²¹O in the d5/2–s1/2–d3/2 shell model with a contact force

²¹O is modelled as five neutrons outside an inert ¹⁶O core, in the finite basis of the orbits 0d5/2, 1s1/2 and 0d3/2 at ε = 0, 0.9 and 5.1 MeV. They interact only through the contact force −C b³ δ(r₁ − r₂), for oscillator orbitals of length b, with C = 80 MeV. Bound the ground-state energy E, the lowest of 119 levels.

Bounds are rounded outwards (lower ones down, upper ones up). Gaps come from the printed numbers, and each set of other percentages is rounded to sum to 100%, counting any unlisted rest.

Diagonal elements of the interaction V, in MeV:
d5/2–d5/2, J = 0, 2, 4: −4.00, −0.91, −0.38
d5/2–s1/2, J = 2, 3: −0.95, 0
d5/2–d3/2, J = 1…4: 0, −0.46, 0, −1.52
s1/2–s1/2, J = 0: −3.25
s1/2–d3/2, J = 1, 2: 0, −0.63
d3/2–d3/2, J = 0, 2: −2.67, −0.53
Between J = 0 pairs in d5/2, s1/2, d3/2, V ≈ [−4.00, −1.37, −3.27; −1.37, −3.25, −1.12; −3.27, −1.12, −2.67].

Average over all determinants of (d5/2)⁵. Pair counts times means of the unrounded V are 10·(−0.800) for d5/2–d5/2. With Σε = 0, this centroid gives E ≤ −8.00.

H is the sum over 10 pairs of V + (ε₁ + ε₂)/4, whose lowest eigenvalues are at least −6.656 (J = 0), −2.284 (J = 2), −2.028 (J = 0) and −1.080 (J = 4). So E ≥ 10·(−6.656) ≥ −66.56. By Sasaki's bound one pair state holds at most (5 − 1)/2 = 2 pairs, so filling the multiplets gives E ≥ 2·(−6.656) + 8·(−2.284) ≥ −31.59.

Minimizing ⟨H⟩ over two-body density matrices that obey necessary conditions gives a lower bound. Coupled to good angular momentum, the matrix has 30 entries. D, Q and G require ⟨O†O⟩ ≥ 0 for O = aa, a†a† and a†a, and T1 and T2 require ⟨O†O + OO†⟩ ≥ 0 for a†a†a† and a†a†a, in blocks labelled by the rank of O. Where a row's optimum clearly violates a block not yet imposed, one is named.
conditions | blocks, largest size | E ≥ | gap | violated eigenvalue | time
D | 5, 5 | −66.56 | 758% | G(1): −1.5 | 20 ms
DQ | 10, 5 | −66.54 | 757% | G(1): −1.5 | 30 ms
DG | 11, 8 | −13.46 | 42% | T2(3/2): −0.019 | 40 ms
DQG | 16, 8 | −13.46 | 42% | T2(3/2): −0.019 | 50 ms
+T1 | 22, 10 | −13.46 | 42% | T2(3/2): −0.019 | 70 ms
+T2 | 29, 32 | −13.35 | 41% | – | 0.2 s
From above, Hartree–Fock (80 ms) gives −8.16 and diagonalization (119 states, 10 ms) gives −10.34. So −13.35 ≤ E ≤ −10.34 MeV, with the lower bound from the +T2 row, whose own certificate isn't printed. Gaps to that upper bound are shares of 7.42 MeV, the depth of V's lowest eigenvalue.

In the trial state, the DQG certificate's squares make up its gap of 3.12 MeV (G 99%, D 1%). Of its 6 G blocks, these matter most. Listed, from unrounded values, are the lowest eigenvalue at the DQ optimum, the MeV lost if the block is dropped, its squares' value in the trial state, and the main transitions in its leading square.
block | eigenvalue | loss | value | transitions
(1) | −1.50 | 10 | 1.52 | 59% d3/2→d5/2, 20% d5/2→d5/2, 8% d5/2→d3/2
(3) | −1.50 | 0.98 | 1.15 | 46% d3/2→d3/2, 34% d3/2→d5/2, 7% s1/2→d5/2
(2) | −1.43 | 0.025 | 0.41 | 35% d3/2→d5/2, 26% d3/2→s1/2, 19% s1/2→d5/2

The orbits' occupations (uncertified), and the number of pairs in the fullest J = 0 state, with I the total spin:
optimum | d5/2 | s1/2 | d3/2 | pairs | ⟨I²⟩
DQ | 3.00 | 0.90 | 1.10 | 10.00 | −93.1
DQG | 3.84 | 0.82 | 0.34 | 1.64 | 0.0
+T1 | 3.84 | 0.82 | 0.34 | 1.64 | 0.0
+T2 | 3.80 | 0.86 | 0.34 | 1.65 | 0.007
Hartree–Fock | 4.96 | 0.03 | 0.01 | 0.65 | 8.9
diagonalization | 3.94 | 0.83 | 0.23 | 1.04 | 8.8
The +T2 optimum is still no state, as an odd number of nucleons has ⟨I²⟩ ≥ 3/4.

The lowest level of each of these spins, with the same H, has these two lower bounds and upper bound:
I | DQG | +T2 | E ≤
1/2 | −13.36 | −13.22 | −10.26
3/2 | −12.95 | −12.60 | −7.88
5/2 | −12.26 | −11.45 | −10.34
7/2 | −11.27 | −9.69 | −6.66
9/2 | −9.78 | −7.36 | −6.06
11/2 | −7.81 | −4.35 | −3.56
13/2 | −5.11 | −0.11 | −0.05
These figures can't order I = 1/2 or 3/2 against I = 5/2. Above the I = 5/2 level, I = 7/2 lies at 0.65 to 4.79, I = 9/2 lies at 2.98 to 5.39 and I = 11/2 lies at 5.99 to 7.89 MeV, and I = 13/2 lies above it too.